A waveguide of width 3 with two bulges

x | 0 | 1 | 5 | 11 | 12 | 15 | 16 | 18 | 20 | 24 | 26
ceiling | 3 | 4 | 5 | 6 | 5 | 5 | 6 | 6 | 5 | 5 | 3
floor | 0 | 0 | 0 | 0 | 0 | 0 | 0 | 0 | 0 | 0 | 0

Two hard walls run straight between these heights, and level beyond them. Bound the eigenvalues λₙ of −∇² below the continuum.

Bounds are rounded outwards (lower ones down, upper ones up), and all levels with the potential V are rounded down. Gaps and percentages come from the printed numbers.

The continuum's edge is π²/9 = 1.096623. A cross-section of width w costs at least V = π²/w², so the lowest level of −f″ + Vf is a lower bound. Trial states f(x) times the local transverse ground state instead see W = V + (π²(a² + ab + b²)/3 + (a − b)²/4)/w², where a and b are the floor's and ceiling's slopes. So every level of −f″ + Wf is an upper bound (Born–Huang).

x | w | a, b | Ww²
0 to 1 | 3 to 4 | 0, 1 | 4π²/3 + 1/4 = 13.41
1 to 5 | 4 to 5 | 0, 1/4 | 49π²/48 + 1/64 = 10.09
5 to 11 | 5 to 6 | 0, 1/6 | 109π²/108 + 1/144 = 9.968
11 to 12 | 6 to 5 | 0, −1 | 4π²/3 + 1/4 = 13.41
12 to 15 | 5 | 0, 0 | π² = 9.870
15 to 16 | 5 to 6 | 0, 1 | 4π²/3 + 1/4 = 13.41
16 to 18 | 6 | 0, 0 | π² = 9.870
18 to 20 | 6 to 5 | 0, −1/2 | 13π²/12 + 1/16 = 10.75
20 to 24 | 5 | 0, 0 | π² = 9.870
24 to 26 | 5 to 3 | 0, −1 | 4π²/3 + 1/4 = 13.41

At the energy edge − κ², the solution that decays on the left starts with f′/f = κ. By Sturm, a level lies lower exactly if f has a node or ends with f′/f < −κ. In unit steps, integrate with each step's least V at κ = 0.88, and with its largest W at κ = 0.83. The integration carries unrounded values.

to x | w there | least V | f′/f | largest W | f′/f
1 | 4 | 0.617 | 0.637 | 1.490 | 1.011
2 | 17/4 | 0.546 | 0.531 | 0.631 | 0.628
3 | 9/2 | 0.487 | 0.457 | 0.559 | 0.483
4 | 19/4 | 0.437 | 0.395 | 0.498 | 0.389
5 | 5 | 0.395 | 0.336 | 0.447 | 0.309
6 | 31/6 | 0.370 | 0.288 | 0.399 | 0.229
7 | 16/3 | 0.347 | 0.243 | 0.373 | 0.158
8 | 11/2 | 0.326 | 0.199 | 0.350 | 0.086
9 | 17/3 | 0.307 | 0.153 | 0.330 | 0.005
10 | 35/6 | 0.290 | 0.104 | 0.310 | −0.095
11 | 6 | 0.274 | 0.050 | 0.293 | −0.238
12 | 5 | 0.274 | 0.001 | 0.536 | −0.149
13 | 5 | 0.395 | 0.072 | 0.395 | −0.190
14 | 5 | 0.395 | 0.134 | 0.395 | −0.251
15 | 5 | 0.395 | 0.181 | 0.395 | −0.354
16 | 6 | 0.274 | 0.111 | 0.536 | −0.348
17 | 6 | 0.274 | 0.056 | 0.274 | −0.768
18 | 6 | 0.274 | 0.007 | 0.274 | −4.6
19 | 11/2 | 0.274 | −0.042 | 0.356 | node
20 | 5 | 0.326 | −0.039 | 0.430 | –
21 | 5 | 0.395 | 0.033 | 0.395 | –
22 | 5 | 0.395 | 0.101 | 0.395 | –
23 | 5 | 0.395 | 0.156 | 0.395 | –
24 | 5 | 0.395 | 0.197 | 0.395 | –
25 | 4 | 0.395 | 0.225 | 0.838 | –
26 | 3 | 0.617 | 0.409 | 1.490 | –

The first ends above −0.88 with no node, so no level is below 0.3222. The second has a node, so λ₁ ≤ 0.4078. These and finer steps give these levels, where with V only the first is a bound:

step | levels with V | with W
1 | 0.3380, 0.3894, 0.4996, 0.5738, 0.7004, 0.8238, 0.9776 | 0.3941, 0.4355, 0.5581, 0.6510, 0.7866, 0.9636
1/4 | 0.3485, 0.3992, 0.5126, 0.5898, 0.7212, 0.8523, 1.0041 | 0.3788, 0.4215, 0.5427, 0.6288, 0.7640, 0.9241, 1.0720
1/32 | 0.3519, 0.4023, 0.5165, 0.5950, 0.7276, 0.8615, 1.0127 | 0.3747, 0.4178, 0.5383, 0.6231, 0.7577, 0.9136, 1.0616

Cutting off a lead 1.5 widths down with a Robin wall of coefficient κ leaves a tail that costs at least its threshold minus κ². So λₙ is at least the smaller of that and the cut region's n-th level, which finite elements bound by Lehmann–Goerisch. The same functions, with tails that decay at the rate κ, give upper bounds. Binding is the edge minus the upper bound.

n | κ | lower | upper | binding/edge | gap/binding
1 | 0.8563 | 0.363180 | 0.363182 | 66.9% | 0.00027%
2 | 0.8276 | 0.411428 | 0.411429 | 62.5% | 0.00015%
3 | 0.7538 | 0.528207 | 0.528209 | 51.8% | 0.00035%
4 | 0.6957 | 0.612390 | 0.612392 | 44.2% | 0.00041%
5 | 0.5922 | 0.745841 | 0.745843 | 32.0% | 0.00057%
6 | 0.4519 | 0.892347 | 0.892352 | 18.6% | 0.0024%
7 | 0.2474 | 1.03538 | 1.03540 | 5.58% | 0.033%

Neumann cuts at x = 0 and 26 leave level 8 at or above 1.179, so exactly seven levels lie below the edge. Of the binding energies of the first seven, in steps of 1/32, V gives 102%, 101%, 102%, 104%, 105%, 115% and 137%, and W gives 98%, 99%, 98%, 98%, 97%, 90% and 57%.